Three quarks of masses 3/2, 3 and 5 with a Coulomb strength of 0.6

In the 3D continuum (ħ = 1), with no exchange symmetry imposed, H = p₁²/3 + p₂²/6 + p₃²/10 + Σ (rᵢⱼ − 0.6/rᵢⱼ). Bound the lowest energy E at zero total momentum.

Final and intermediate bounds are rounded outwards (lower ones down, upper ones up), with their coefficients rounded in the safe direction. Gaps come from the printed numbers.

1. Sharing the kinetic energy. Each of these momenta is conjugate to its pair's separation, and is squared using p₁ + p₂ + p₃ = 0:
k₁₂ = 5p₁/8 − 3p₂/8, k₁₂² = 5p₁²/8 + 3p₂²/8 − 15p₃²/64
k₁₃ = 0.7p₁ − 0.3p₃, k₁₃² = 0.7p₁² − 0.21p₂² + 0.3p₃²
k₂₃ = 0.6p₂ − 0.4p₃, k₂₃² = −0.24p₁² + 0.6p₂² + 0.4p₃²
The kinetic energy is at least 0.286k₁₂² + 0.289k₁₃² + 0.2k₂₃², term by term:
p₁²: (5/8)·0.286 + 0.7·0.289 − 0.24·0.2 ≤ 1/3
p₂²: (3/8)·0.286 − 0.21·0.289 + 0.6·0.2 ≤ 1/6
p₃²: −(15/64)·0.286 + 0.3·0.289 + 0.4·0.2 ≤ 0.1

2. The pairs. H is at least the sum of three pair Hamiltonians, each its ak² plus its potential. If φu > 0 and Q = r(h − ε)(φu)/φ ≥ 0, then h ≥ ε, by Barta's inequality. The polynomial u is the series solution of Q = 0, cut off and rounded down.
As 0.286 ≥ 1/3.50, pair 12 is at least h/3.50, with h = −∇² − 2.1/r + 3.50r.
ε = 2.09, φ = exp(−2.9r): Q = −ru″ − (2 − 5.8r)u′ + (3.7 − 10.5r + 3.5r²)u.
Then u = 1 + 1.85r + 1.179r² gives Q ≥ 0.001r + 2.1137r² − 5.9045r³ + 4.1265r⁴ ≥ 0, as 5.9045² ≤ 4·2.1137·4.1265.
As 0.289 ≥ 1/3.47, pair 13 is at least h/3.47, with h = −∇² − 2.082/r + 3.47r.
ε = 2.10, φ = exp(−2.9r): Q = −ru″ − (2 − 5.8r)u′ + (3.718 − 10.51r + 3.47r²)u.
Then u = 1 + 1.859r + 1.197r² gives Q ≥ 0.001962r + 2.2675r² − 6.1298r³ + 4.1535r⁴ ≥ 0, as 6.1298² ≤ 4·2.2675·4.1535.
As 0.2 ≥ 1/5, pair 23 is at least h/5, with h = −∇² − 3/r + 5r.
ε = 1.33, φ = exp(−3.5r): Q = −ru″ − (2 − 7r)u′ + (4 − 13.58r + 5r²)u.
Then u = 1 + 2r + 1.4r² gives Q ≥ 0.02r + 3.04r² − 9.02r³ + 7r⁴ ≥ 0, as 9.02² ≤ 4·3.04·7.
So E ≥ 2.09/3.50 + 2.10/3.47 + 1.33/5 ≥ 1.468.

3. A Gaussian. Take ψ = exp(−(2r₁₂² + 3r₁₃² + 5r₂₃²)/2), and read its coefficients as conductances, with Laplacian
L = [5, −2, −3; −2, 7, −5; −3, −5, 8].
With node 3 grounded, its inverse is [7, 2; 2, 5]/31.
The resistances Rᵢⱼ are 8 (12), 7 (13) and 5 (23), over 31. Each component of rᵢⱼ has the variance Rᵢⱼ/2, so ⟨r⟩ = 2√(R/π) and ⟨1/r⟩ = 2/√(πR), while ⟨pᵢ²⟩ = 3Lᵢᵢ/2. The kinetic energy is (3/4)(5/(3/2) + 7/3 + 8/5) = 5.45, Σ⟨1/r⟩ = 2√(31/π)·(1/√8 + 1/√7 + 1/√5) ≥ 7.4054, and Σ⟨r⟩ = 2(√8 + √7 + √5)/√(31π) ≤ 1.5626.

4. The upper bound. Stretching that state by t gives ⟨H⟩ ≤ 5.45/t² + 1.5626t − 4.4432/t. At t = 1.43, E ≤ 1.793.

Result: 1.468 ≤ E ≤ 1.793. The gap is 12.2% of the trial state's kinetic energy, 5.45/1.43² ≈ 2.67. Exact pair levels, which guided each ε, would give 1.592, and a basis of Gaussians gives 1.657 (both uncertified).

Second case. With no exchange symmetry imposed, H = p₁²/3 + p₂²/6 + p₃²/10 + Σ (rᵢⱼ − 1/rᵢⱼ).

1. Sharing the kinetic energy.
k₁₂ = 0.65p₁ − 0.35p₂, k₁₂² = 0.65p₁² + 0.35p₂² − 0.2275p₃²
k₁₃ = 0.7p₁ − 0.3p₃, k₁₃² = 0.7p₁² − 0.21p₂² + 0.3p₃²
k₂₃ = 0.6p₂ − 0.4p₃, k₂₃² = −0.24p₁² + 0.6p₂² + 0.4p₃²
The kinetic energy is at least 0.289k₁₂² + 0.277k₁₃² + 0.206k₂₃², term by term:
p₁²: 0.65·0.289 + 0.7·0.277 − 0.24·0.206 ≤ 1/3
p₂²: 0.35·0.289 − 0.21·0.277 + 0.6·0.206 ≤ 1/6
p₃²: −0.2275·0.289 + 0.3·0.277 + 0.4·0.206 ≤ 0.1

2. The pairs.
As 0.289 ≥ 1/3.47, pair 12 is at least h/3.47, with h = −∇² − 3.47/r + 3.47r.
ε = −0.61, φ = exp(−3.4r): Q = −ru″ − (2 − 6.8r)u′ + (3.33 − 10.95r + 3.47r²)u.
Then u = 1 + 1.66r + 0.977r² gives Q ≥ 0.01 + 0.0038r + 1.833r² − 4.938r³ + 3.390r⁴ ≥ 0, as 4.938² ≤ 4·1.833·3.390.
As 0.277 ≥ 1/3.62, pair 13 is at least h/3.62, with h = −∇² − 3.62/r + 3.62r.
ε = −0.86, φ = exp(−3.4r): Q = −ru″ − (2 − 6.8r)u′ + (3.18 − 10.7r + 3.62r²)u.
Then u = 1 + 1.59r + 0.861r² gives Q ≥ 0.0022r + 1.054r² − 3.457r³ + 3.116r⁴ ≥ 0, as 3.457² ≤ 4·1.054·3.116.
As 0.206 ≥ 1/4.86, pair 23 is at least h/4.86, with h = −∇² − 4.86/r + 4.86r.
ε = −3.31, φ = exp(−4.1r): Q = −ru″ − (2 − 8.2r)u′ + (3.34 − 13.5r + 4.86r²)u.
Then u = 1 + 1.67r + 0.961r² gives Q ≥ 0.0058r + 1.285r² − 4.858r³ + 4.670r⁴ ≥ 0, as 4.858² ≤ 4·1.285·4.670.
So E ≥ −0.61/3.47 − 0.86/3.62 − 3.31/4.86 ≥ −1.095.

3. A Gaussian. As in the last case.

4. The upper bound. Stretching that state by t gives ⟨H⟩ ≤ 5.45/t² + 1.5626t − 7.4054/t. At t = 1.15, E ≤ −0.521.

Result: −1.095 ≤ E ≤ −0.521. The gap is 13.9% of the trial state's kinetic energy, 5.45/1.15² ≈ 4.12. Exact pair levels would give −1.011, and a basis of Gaussians gives −0.854 (both uncertified).